Ground state of a quantum graph with one independent loop and five Dirichlet ends

The wires are AB, AG, BC, CE, CF, FH, AO, BO, DO, FO of length 1; BD, DG, GO of length 3. On each, the Hamiltonian is −d²/dx². At an end marked O, ψ = 0. At the vertices A to H, ψ is continuous and its outgoing slopes add up to zero. Bound the lowest level λ₁.

Bounds are rounded outwards (lower ones down, upper ones up), and the tabulated energies are rounded up. Gaps come from the printed bounds.

The total length is 19, and cutting CE or FH would isolate a part from O, so rearrangement onto an interval with one free end gives λ₁ ≥ π²/1444 ≥ 0.00683.

The torsion function w solves −w″ = 1. Its vertex values, named after the vertices, obey Σ(own − neighbour's)/ℓ = Σℓ/2, summed over a vertex's wires, of lengths ℓ:

6A − 2B − 2G = 3
−3A + 10B − 3C − D = 9
−2B + 6C − 2E − 2F = 3
−2B + 10D − 2G = 21
−2C + 2E = 1
−2C + 6F − 2H = 3
−6A − 2D + 10G = 21
−2F + 2H = 1

So (A, B, C, D, E, F, G, H) = (404, 438, 536, 462, 597, 390, 591, 451)/122.

wire | ℓ | w, with x from the first end | maximum | ∫w | ∫w²
AB | 1 | 202/61 + 95x/122 − x²/2 | 3.615 at x = 95/122 | 3.534 | 12.498
AG | 1 | 202/61 + 124x/61 − x²/2 | 4.844 at G | 4.161 | 17.513
BC | 1 | 219/61 + 159x/122 − x²/2 | 4.393 at C | 4.075 | 16.662
BD | 3 | 219/61 + 191x/122 − x²/2 | 4.816 at x = 191/122 | 13.316 | 59.449
CE | 1 | 268/61 + x − x²/2 | 4.893 at E | 4.727 | 22.365
CF | 1 | 268/61 − 85x/122 − x²/2 | 4.393 at C | 3.878 | 15.163
DG | 3 | 231/61 + 113x/61 − x²/2 | 5.503 at x = 113/61 | 15.197 | 77.597
FH | 1 | 195/61 + x − x²/2 | 3.697 at H | 3.530 | 12.484
AO | 1 | 202/61 − 343x/122 − x²/2 | 3.311 at A | 1.739 | 3.940
BO | 1 | 219/61 − 377x/122 − x²/2 | 3.590 at B | 1.878 | 4.604
DO | 1 | 231/61 − 401x/122 − x²/2 | 3.787 at D | 1.977 | 5.104
FO | 1 | 195/61 − 329x/122 − x²/2 | 3.197 at F | 1.682 | 3.681
GO | 3 | 591/122 − 7x/61 − x²/2 | 4.844 at G | 9.516 | 36.391

For a positive function, the least value of −w″/w is a lower bound (Barta), so λ₁ ≥ 1/max w ≥ 0.1817. As a trial state, w gives λ₁ ≤ ∫w/∫w² ≈ 69.210/287.45, at most 0.2408.

A bound on λ₂ comes from the trace of the Green function. Between vertices it is the inverse R of the conductance matrix, and 366R has the lower triangle

A: 187
B: 75 171
C: 50 114 320
D: 39 45 30 243
E: 50 114 320 30 686
F: 25 57 160 15 160 263
G: 120 54 36 72 36 18 306
H: 25 57 160 15 160 263 18 629

Setting ψ = 0 at all vertices lowers no level, and reduces Σ1/λₙ by T = Σℓ(Rᵤᵤ + Rᵤᵥ + Rᵥᵥ)/3 = (433 + 613 + 605 + 1377 + 1326 + 743 + 1863 + 1155 + 187 + 171 + 243 + 263 + 918)/1098 = 3299/366. It leaves the lowest levels π²/9 and π²/9. So 1/λ₁ ≤ T + 9/π², or λ₁ ≥ 0.1007, and 1/λ₂ ≤ T + 18/π² − 1/0.2408, or λ₂ ≥ 0.149. That fails to clear 0.2408.

Grounding one more vertex (ψ = 0 there) gives a lowest level of at most λ₂. The new torsion function peaks at 4.041 for A, 4.443 for B, 5.040 for C, 4.426 for D, 5.262 for E, 5.298 for F, 147/34 for G and 5.404 for H. With A grounded it has B = 423/187, C = 656/187, D = 579/187, E = 1499/374, F = 515/187, G = 1017/374, H = 1217/374 and peaks on DG, so Barta gives λ₂ ≥ 0.247.

The energy of w is 69.210/287.45 ≈ 0.24077, and its variance is 19/287.45 − 0.24077² ≈ 0.00813. Temple's bound is 0.24077 − 0.00813/(0.247 − 0.24077), which leaves nothing. Each further step solves −v″ = w and replaces w by v. The table gives its energy and variance, and Temple's bound both with λ₂ ≥ 0.247 and with λ₂ ≥ 0.395, which an exact count of levels proves.

step | upper | variance | lower, with 0.247 | with 0.395 | smaller gap/upper | time so far
1 | 0.2408 | 0.00813 | no bound | 0.1880 | 22% | 1 ms
2 | 0.237761 | 0.0001439 | 0.22218 | 0.23684 | 0.39% | 3 ms
3 | 0.237364 | 3.253×10⁻⁵ | 0.23398 | 0.23715 | 0.090% | 4 ms
4 | 0.2372402 | 1.074×10⁻⁵ | 0.236139 | 0.237172 | 0.029% | 6 ms